Stability against breakup of p π⁺ K⁻ π⁻

Four point charges move in continuous three-dimensional space, with H = Σ pᵢ²/2mᵢ + Σᵢ<ⱼ qᵢqⱼ/rᵢⱼ and ħ = 1. Particles 1 to 4 are p, K⁻, π⁺, π⁻, with charges +1, −1, +1, −1 and masses 8.88, 4.672, 1.321, 1.321 in muon masses, so that energies are in muonic hartree. Only Coulomb forces act, and nothing decays. E is the bottom of the spectrum, at zero total momentum. Labels such as 12 name groups of particles. Is there a bound state, and by how much?

All bounds are rounded outwards (lower ones down, upper ones up). Percentages come from the printed numbers and, except the first trial function's, are rounded down.

By the HVZ theorem the continuum starts at the lowest breakup into two fragments. A trial energy proves binding only against lower bounds on those. A fragment with no attraction counts as 0, and a pair with attraction −g/r and ν = 1/mᵢ + 1/mⱼ has −g²/(2ν). Triples are bounded below by a verified local energy (Barta) or by their pairs. Upper bounds come from Gaussians or from their own breakups. Rounded outwards:
12 (p K⁻): g = 1, ν = 1/8.88 + 1/4.672, energy [−1.530673, −1.530672]
14 (p π⁻): g = 1, ν = 1/8.88 + 1/1.321, energy [−0.574968, −0.574967]
23 (K⁻ π⁺): g = 1, ν = 1/4.672 + 1/1.321, energy [−0.514911, −0.514910]
34 (π⁺ π⁻): g = 1, ν = 1/1.321 + 1/1.321, energy −0.33025
123 (p K⁻ π⁺): [−1.533240, −1.530672], not shown to be below its pair 12
124 (p K⁻ π⁻): [−1.533240, −1.530672], not shown to be below its pair 12
134 (p π⁺ π⁻): [−0.575960, −0.574967], not shown to be below its pair 14
234 (K⁻ π⁺ π⁻): [−0.515765, −0.514910], not shown to be below its pair 23

The breakups are:
fragments | their charges | energy
12 + 34 | 0, 0 | [−1.860923, −1.860922]
124 + 3 | −1, +1 | [−1.533240, −1.530672]
123 + 4 | +1, −1 | [−1.533240, −1.530672]
14 + 23 | 0, 0 | [−1.089879, −1.089877]
134 + 2 | +1, −1 | [−0.575960, −0.574967]
234 + 1 | −1, +1 | [−0.515765, −0.514910]
13 + 24 | +2, −2 | 0
The lowest is 12 + 34.

A first trial function is exp(−Σ aᵢⱼrᵢⱼ²), with a₁₂ = 2.7, a₁₄ = 0.0025, a₂₃ = 0.0020, a₃₄ = 0.12 and the rest zero. Its kinetic energy is (3/2)Σaν ≈ (3/2)(2.7 × 0.3267 + 0.0025 × 0.8696 + 0.0020 × 0.9710 + 0.12 × 1.514) ≈ 1.602. Each ⟨1/r⟩ is √(8/(πΩ)), where Ω is the pair's resistance in a network of conductances aᵢⱼ: Ω₁₂ = 0.3702, Ω₁₃ = 224.8, Ω₁₄ = 223.9, Ω₂₃ = 224.9, Ω₂₄ = 224.0, Ω₃₄ = 8.257. The potential energy is −2.623 + 0.1064 − 0.1066 − 0.1064 + 0.1066 − 0.5553 ≈ −3.178. The total, about −1.576, is 15% short of −1.860923.

Sums of such Gaussians, with every aᵢⱼ locally optimized as a random search adds terms, under a growing cap on their widths, give in ball arithmetic the upper bounds U. Margins are relative, and rounded down.
Gaussians | U | margin below −1.860923 | seconds
1 | −1.5758 | −15.4% | 0.2
3 | −1.8007 | −3.24% | 0.5
8 | −1.8544 | −0.351% | 1.4
20 | −1.860133 | −0.0425% | 3.1
60 | −1.860742 | −0.00973% | 6.5
200 | −1.860853 | −0.00377% | 21
With one Gaussian, this search didn't improve on the function above.

The best U stays 6.9×10⁻⁵ above the fragments' upper bound, with ⟨r₂₃⟩ = 88 in the last trial state. So no binding is found, though these bounds don't exclude it. A separate splitting of H into triples gives E ≥ −1.8976, so the binding energy is at most 0.0367.